A lower bound worked in full for silylketene (H₃SiCHCO), (4e, 4o)

The model geometry is Cs, with these bond lengths in Å: C1–O 1.16; C1–C2 1.32; Si–C2 1.87; C2–H1 1.08; Si–H2, Si–H3 1.49; Si–H4 1.49. Angles: O–C1–C2 180°, C1–C2–Si 120°, H1–C2–Si 121°, H4–Si–C2 109°, H2–Si–C2 111°. Dihedrals: H2–Si–C2–C1 −120°, C1–C2–Si–H4 0°, H1–C2–Si–H4 180°. H is the Coulomb Hamiltonian of 4 electrons in the 4 natural orbitals of a ¹A′ CASSCF/cc-pVDZ solution, with 17 inner orbitals (14 a′, 3 a″) kept full.

Orbitals (Cs labels; main atomic weights):
1 (a″): mixed; O 2p 83%, C1 2p 9%
2 (a′): π(C1–O); O 2p 71%, C1 2p 26%
3 (a′): π*(C1–O); C1 2p 59%, O 2p 25%, non-valence 11%
4 (a″): π*(C1–O, C1–C2); C1 2p 44%, C2 2p 17%, non-valence 24%

With E_pq = Σ_σ a†_pσ a_qσ, and leaving out the constant energy of the nuclei and inner orbitals, H = Σ h_pq E_pq + ½ Σ (pq|rs)(E_pq E_rs − δ_qr E_ps). The integrals below, rounded to whole millihartrees (mEh), define this finite model, whose lower bounds say nothing about the continuum. Those not related to them by permutation symmetry are zero.
h₁₁ = −2377, h₂₂ = −2370, h₃₃ = −1701, h₄₄ = −1432, h₁₄ = −479, h₂₃ = 456
(11|11) = 665, (22|22) = 625, (33|33) = 598, (44|44) = 531, (11|22) = 584, (11|33) = 545, (11|44) = 558, (22|33) = 586, (22|44) = 514, (33|44) = 517
(12|12) = 27, (13|13) = 16, (14|14) = 160, (23|23) = 178, (24|24) = 15, (34|34) = 20
(11|14) = 193, (11|23) = −160, (12|13) = −14, (12|24) = 8, (12|34) = −19, (13|24) = −15, (13|34) = 8, (14|22) = 142, (14|23) = −134, (14|33) = 115, (14|44) = 120, (22|23) = −145, (23|33) = −99, (23|44) = −89, (24|34) = −4

Enclose its lowest singlet energy E by a trial state and a certificate short enough to check.

Energy bounds are rounded outwards (lower ones down, upper ones up), and floors on eigenvalues and the certificate's constant are rounded down. Gaps come from the printed energies.

The determinant Φ with occupations |2200⟩ has E₀ = 2h₁₁ + 2h₂₂ + (11|11) + (22|22) + 4(11|22) − 2(12|12) = −5922. These orthogonal functions have its spin:
E₃₂E₄₁Φ, with squared norm 4 and coupling to Φ −2(13|24) + 4(14|23) = −506
E₃₂²Φ/2, with coupling to Φ (23|23) = 178, lies −2h₂₂ + 2h₃₃ − (22|22) + (33|33) − 4(11|22) + 4(11|33) + 2(12|12) − 2(13|13) = 1177 above it
E₄₁²Φ/2, with coupling to Φ (14|14) = 160
E₃₁²E₄₂²Φ/4, with coupling to Φ 0
On Φ and these, H − E₀ has the lower triangle [0; −506, 6580; 178, −498, 1177; 160, −498, 0, 1500; 0, −506, 160, 178, 2813]. The coefficients 1, 0.06, −0.12, −0.09, 0.02 give E ≤ −5922 − 68.4016/1.0373 ≤ −5987.94. Full CI, which is numerically exact, gives E ≤ −5989.868, so the correlation energy E₀ − E is 67.868 mEh.

On 4 electrons, H is a sum over pairs of K = (h + h′)/3 + v, where h and h′ act on the pair's two electrons and v is their repulsion. A singlet has on average 3 singlet and 3 triplet pairs. Each costs at least K's lowest eigenvalue for its spin (the D condition). The normalized pair 11 has 2×(−2377)/3 + 665 = −919.7, and 12 has (−2377 − 2370)/3 + 584 ± 27. Here are K's blocks, as rounded lower triangles, each with a floor on its eigenvalues that was proved by exact elimination.
Singlet 11, 14, 22, 23, 33, 44: [−919.7; 47.1, −551.7; 27.0, 11.3, −955.0; −19.8, −34.0, 9.9, −593.0; 16.0, 11.3, 178.0, 75.0, −536.0; 160.0, −56.1, 15.0, −5.7, 20.0, −423.7] ≥ −1026.2
Singlet 12, 13, 24, 34: [−971.3; −22.0, −798.3; −9.7, −153.0, −738.3; −149.0, −36.7, 59.0, −507.3] ≥ −1020.7
Triplet 12, 13, 24, 34: [−1025.3; 6.0, −830.3; 25.7, 115.0, −768.3; 119.0, 52.7, 67.0, −547.3] ≥ −1054.3
Triplet 14, 23: [−871.7; −4.0, −949.0] ≥ −949.3
So E ≥ −3×1026.2 − 3×1054.3 = −6241.5, a gap of 371% of the correlation energy.

Holes give the Q condition. The full shell has the Fock elements F₁₁ = −2377 + 665 + 2×584 − 27 + 2×545 − 16 + 2×558 − 160 = 1459, F₂₂ = −2370 + 625 + 2×584 − 27 + 2×586 − 178 + 2×514 − 15 = 1403, F₃₃ = −1701 + 598 + 2×545 − 16 + 2×586 − 178 + 2×517 − 20 = 1979, F₄₄ = −1432 + 531 + 2×558 − 160 + 2×514 − 15 + 2×517 − 20 = 2082, F₁₄ = 332 and F₂₃ = −268, and the energy tr(h + F) = −957. Its 4 holes have −F for h and the same repulsion, and form 3 singlet and 3 triplet pairs.
Singlet 11, 14, 22, 23, 33, 44: [−307.7; 116.4, −462.3; 27.0, 11.3, −310.3; −19.8, −34.0, −78.7, −363.3; 16.0, 11.3, 178.0, −13.7, −721.3; 160.0, 13.2, 15.0, −5.7, 20.0, −857.0] ≥ −902.5
Singlet 12, 13, 24, 34: [−343.0; −84.7, −585.0; 39.3, −153.0, −632.7; −149.0, 12.3, −3.7, −816.7] ≥ −860.2
Triplet 12, 13, 24, 34: [−397.0; −56.7, −617.0; −23.3, 115.0, −662.7; 119.0, 3.7, 4.3, −856.7] ≥ −886.9
Triplet 14, 23: [−782.3; −4.0, −719.3] ≥ −782.6
So E ≥ −957 − 3×902.5 − 3×886.9 = −6325.2, a gap of 494%.

Subtracting squares first does better. Let γ_pq = ⟨E_pq⟩ and Γ_pq,rs = Σ_στ ⟨a†_pσ a†_qτ a_sτ a_rσ⟩ = Γ_qp,sr = Γ_rs,pq in a real state, so that ⟨H⟩ = Σ h_pq γ_pq + ½ Σ (pr|qs) Γ_pq,rs. ‖B‖² is ⟨B†B⟩ summed over any spin components, and P†_pq = a†_p↑a†_q↓ + a†_q↑a†_p↓ (one term if p = q).
s₁ = ‖E₂₃ − 0.57E₁₄ + 0.21E₃₂ − 0.19E₄₁‖² = 0.0361γ₁₁ + 0.0441γ₂₂ + γ₃₃ + 0.3249γ₄₄ + 0.361Γ₁₄,₄₁ + 1.0441Γ₂₃,₃₂ + 0.2166Γ₁₁,₄₄ − 0.6194Γ₁₂,₄₃ − 1.2198Γ₁₃,₄₂ + 0.42Γ₂₂,₃₃
s₂ = ‖P†₁₁ + 0.18P†₁₄ + 0.08P†₄₄‖² = 1.0712 − 1.0324γ₁₁ − 0.0388γ₄₄ − 0.3888γ₁₄ + 0.5Γ₁₁,₁₁ + 0.0324Γ₁₄,₁₄ + 0.0324Γ₁₄,₄₁ + 0.0032Γ₄₄,₄₄ + 0.36Γ₁₁,₁₄ + 0.08Γ₁₁,₄₄ + 0.0288Γ₁₄,₄₄
s₃ = ‖E₃₄ − 0.78E₂₁ − 0.74E₂₄ − 0.21E₁₂‖² = 0.6084γ₁₁ + 0.0441γ₂₂ + 1.5476γ₄₄ + 1.1544γ₁₄ + 0.6525Γ₁₂,₂₁ + 0.5476Γ₂₄,₄₂ + Γ₃₄,₄₃ + 0.3276Γ₁₁,₂₂ + 1.1544Γ₁₂,₂₄ − 1.56Γ₁₃,₂₄ + 0.3108Γ₁₄,₂₂ − 0.42Γ₁₄,₂₃ − 1.48Γ₂₄,₄₃
s₄ = ‖P†₂₂ + 0.15P†₃₃‖² = 1.0225 − γ₂₂ − 0.0225γ₃₃ + 0.5Γ₂₂,₂₂ + 0.01125Γ₃₃,₃₃ + 0.15Γ₂₂,₃₃
s₅ = ‖E₁₄ − 0.2E₃₃ − 0.12E₃₂ + 0.11E₄₁‖² = 0.0121γ₁₁ + 0.0144γ₂₂ + 0.04γ₃₃ + γ₄₄ + 0.048γ₂₃ + 1.0121Γ₁₄,₄₁ + 0.0144Γ₂₃,₃₂ + 0.04Γ₃₃,₃₃ + 0.22Γ₁₁,₄₄ − 0.24Γ₁₂,₄₃ − 0.0264Γ₁₃,₄₂ − 0.444Γ₁₃,₄₃ + 0.048Γ₂₃,₃₃
s₆ = ‖P†₁₂ − 0.19P†₁₃ − 0.11P†₃₄‖² = 2.0964 − 1.0361γ₁₁ − γ₂₂ − 0.0482γ₃₃ − 0.0121γ₄₄ − 0.0418γ₁₄ + 0.38γ₂₃ + Γ₁₂,₁₂ + Γ₁₂,₂₁ + 0.0361Γ₁₃,₁₃ + 0.0361Γ₁₃,₃₁ + 0.0121Γ₃₄,₃₄ + 0.0121Γ₃₄,₄₃ − 0.38Γ₁₂,₁₃ − 0.38Γ₁₂,₃₁ − 0.22Γ₁₂,₃₄ − 0.22Γ₁₂,₄₃ + 0.0418Γ₁₃,₃₄ + 0.0418Γ₁₃,₄₃
s₇ = ‖E₂₄ − 0.59E₂₁ + 0.26E₃₄ − 0.08E₁₂‖² = 0.3481γ₁₁ + 0.0064γ₂₂ + 1.0676γ₄₄ − 1.18γ₁₄ + 0.3545Γ₁₂,₂₁ + Γ₂₄,₄₂ + 0.0676Γ₃₄,₄₃ + 0.0944Γ₁₁,₂₂ − 1.18Γ₁₂,₂₄ − 0.3068Γ₁₃,₂₄ − 0.16Γ₁₄,₂₂ − 0.0416Γ₁₄,₂₃ + 0.52Γ₂₄,₄₃
s₈ = ‖E₁₃ − 0.18E₂₁‖² = 0.0324γ₁₁ + γ₃₃ + 0.0324Γ₁₂,₂₁ + Γ₁₃,₃₁ − 0.36Γ₁₁,₂₃
s₉ = ‖P†₁₃ + 0.18P†₁₂ − 0.1P†₃₄‖² = 2.0848 − 1.0324γ₁₁ − 0.0324γ₂₂ − 1.01γ₃₃ − 0.01γ₄₄ + 0.2γ₁₄ − 0.36γ₂₃ + 0.0324Γ₁₂,₁₂ + 0.0324Γ₁₂,₂₁ + Γ₁₃,₁₃ + Γ₁₃,₃₁ + 0.01Γ₃₄,₃₄ + 0.01Γ₃₄,₄₃ + 0.36Γ₁₂,₁₃ + 0.36Γ₁₂,₃₁ − 0.036Γ₁₂,₃₄ − 0.036Γ₁₂,₄₃ − 0.2Γ₁₃,₃₄ − 0.2Γ₁₃,₄₃

In ⟨H⟩ − 293s₁ − 260.5s₂ − 61s₃ − 216.6s₄ − 231s₅ − 75s₆ − 40s₇ − 82.2s₈ − 5s₉, these coefficients change:
constant: −1.0712×260.5 − 1.0225×216.6 − 2.0964×75 − 2.0848×5 ≥ −668.18
γ₁₁: −2377 − 0.0361×293 + 1.0324×260.5 − 0.6084×61 − 0.0121×231 + 1.0361×75 − 0.3481×40 − 0.0324×82.2 + 1.0324×5 ≈ −2092.26
γ₂₂: −2370 − 0.0441×293 − 0.0441×61 + 216.6 − 0.0144×231 + 75 − 0.0064×40 + 0.0324×5 ≈ −2097.43
γ₃₃: −1701 − 293 + 0.0225×216.6 − 0.04×231 + 0.0482×75 − 82.2 + 1.01×5 ≈ −2071.9
γ₄₄: −1432 − 0.3249×293 + 0.0388×260.5 − 1.5476×61 − 231 + 0.0121×75 − 1.0676×40 + 0.01×5 ≈ −1884.24
γ₁₄: −958 + 0.3888×260.5 − 1.1544×61 + 0.0418×75 + 1.18×40 − 0.2×5 ≈ −877.8
γ₂₃: 912 − 0.048×231 − 0.38×75 + 0.36×5 ≈ 874.21
Γ₁₁,₁₁: 332.5 − 0.5×260.5 = 202.25
Γ₁₂,₁₂: 584 − 75 − 0.0324×5 ≈ 508.84
Γ₁₂,₂₁: 27 − 0.6525×61 − 75 − 0.3545×40 − 0.0324×82.2 − 0.0324×5 ≈ −104.81
Γ₁₃,₁₃: 545 − 0.0361×75 − 5 ≈ 537.29
Γ₁₃,₃₁: 16 − 0.0361×75 − 82.2 − 5 ≈ −73.91
Γ₁₄,₁₄: 558 − 0.0324×260.5 ≈ 549.56
Γ₁₄,₄₁: 160 − 0.361×293 − 0.0324×260.5 − 1.0121×231 ≈ −188.01
Γ₂₂,₂₂: 312.5 − 0.5×216.6 = 204.2
Γ₂₃,₃₂: 178 − 1.0441×293 − 0.0144×231 ≈ −131.25
Γ₂₄,₄₂: 15 − 0.5476×61 − 40 ≈ −58.4
Γ₃₃,₃₃: 299 − 0.01125×216.6 − 0.04×231 ≈ 287.32
Γ₃₄,₃₄: 517 − 0.0121×75 − 0.01×5 ≈ 516.04
Γ₃₄,₄₃: 20 − 61 − 0.0121×75 − 0.0676×40 − 0.01×5 ≈ −44.66
Γ₄₄,₄₄: 265.5 − 0.0032×260.5 ≈ 264.67
Γ₁₁,₁₄: 386 − 0.36×260.5 = 292.22
Γ₁₁,₂₂: 27 − 0.3276×61 − 0.0944×40 ≈ 3.24
Γ₁₁,₂₃: −28 + 0.36×82.2 ≈ 1.59
Γ₁₁,₄₄: 160 − 0.2166×293 − 0.08×260.5 − 0.22×231 ≈ 24.88
Γ₁₂,₁₃: −320 + 0.38×75 − 0.36×5 = −293.3
Γ₁₂,₂₄: 16 − 1.1544×61 + 1.18×40 ≈ −7.22
Γ₁₂,₃₁: −28 + 0.38×75 − 0.36×5 = −1.3
Γ₁₂,₃₄: −30 + 0.22×75 + 0.036×5 = −13.32
Γ₁₂,₄₃: −268 + 0.6194×293 + 0.24×231 + 0.22×75 + 0.036×5 ≈ −14.4
Γ₁₃,₂₄: −38 + 1.56×61 + 0.3068×40 ≈ 69.43
Γ₁₃,₃₄: 16 − 0.0418×75 + 0.2×5 ≈ 13.87
Γ₁₃,₄₂: −268 + 1.2198×293 + 0.0264×231 ≈ 95.5
Γ₁₃,₄₃: 230 + 0.444×231 − 0.0418×75 + 0.2×5 ≈ 330.43
Γ₁₄,₂₂: 16 − 0.3108×61 + 0.16×40 ≈ 3.44
Γ₁₄,₂₃: −38 + 0.42×61 + 0.0416×40 ≈ −10.72
Γ₁₄,₄₄: 240 − 0.0288×260.5 ≈ 232.5
Γ₂₂,₃₃: 178 − 0.42×293 − 0.15×216.6 = 22.45
Γ₂₃,₃₃: −198 − 0.048×231 ≈ −209.09
Γ₂₄,₄₃: −8 + 1.48×61 − 0.52×40 = 61.48
Sharing each, unrounded, among its equal moments gives new integrals, and a new K.
Singlet 11, 14, 22, 23, 33, 44: [−990.34; −0.27, −963.95; 3.24, 2.43, −989.89; 1.13, −20.36, 0.99, −935.03; 16.00, 11.31, 22.45, 58.21, −806.62; 24.88, −42.50, 15.00, −5.66, 20.00, −726.83] ≥ −994.11
Singlet 12, 13, 24, 34: [−992.53; −1.60, −924.67; −7.91, 82.47, −871.63; −13.86, 25.85, 87.44, −847.33] ≥ −994.12
Triplet 12, 13, 24, 34: [−782.92; −0.30, −776.85; 0.69, −13.03, −754.82; 0.54, −11.98, 25.96, −758.01] ≥ −782.96
Triplet 14, 23: [−587.93; 9.64, −672.53] ≥ −673.62
So E ≥ −668.18 − 3×994.12 − 3×782.96 = −5999.42, a gap of 14%, and with the short trial state −5999.42 ≤ E ≤ −5987.94.

What each square buys, with the weights optimized afresh each time:
square | E ≥ with those up to it | E ≥ with all but it
s₁ | −6108.3 | −6154.7
s₂ | −6093.3 | −6063.7
s₃ | −6072.4 | −6051.6
s₄ | −6046.2 | −6039.0
s₅ | −6039.0 | −6029.6
s₆ | −6026.1 | −6035.8
s₇ | −6015.6 | −6023.0
s₈ | −5999.7 | −6012.1
s₉ | −5998.8 | −5999.7

A semidefinite program over all squares of aa, a†a† and a†a (DQG) certifies −5991.387 (a gap of 2.2%, in 0.03 s). Adding T1 and T2′, the sums of two squares of cubic operators whose three-electron terms cancel, gives −5990.152 (a gap of 0.42%, in 0.09 s).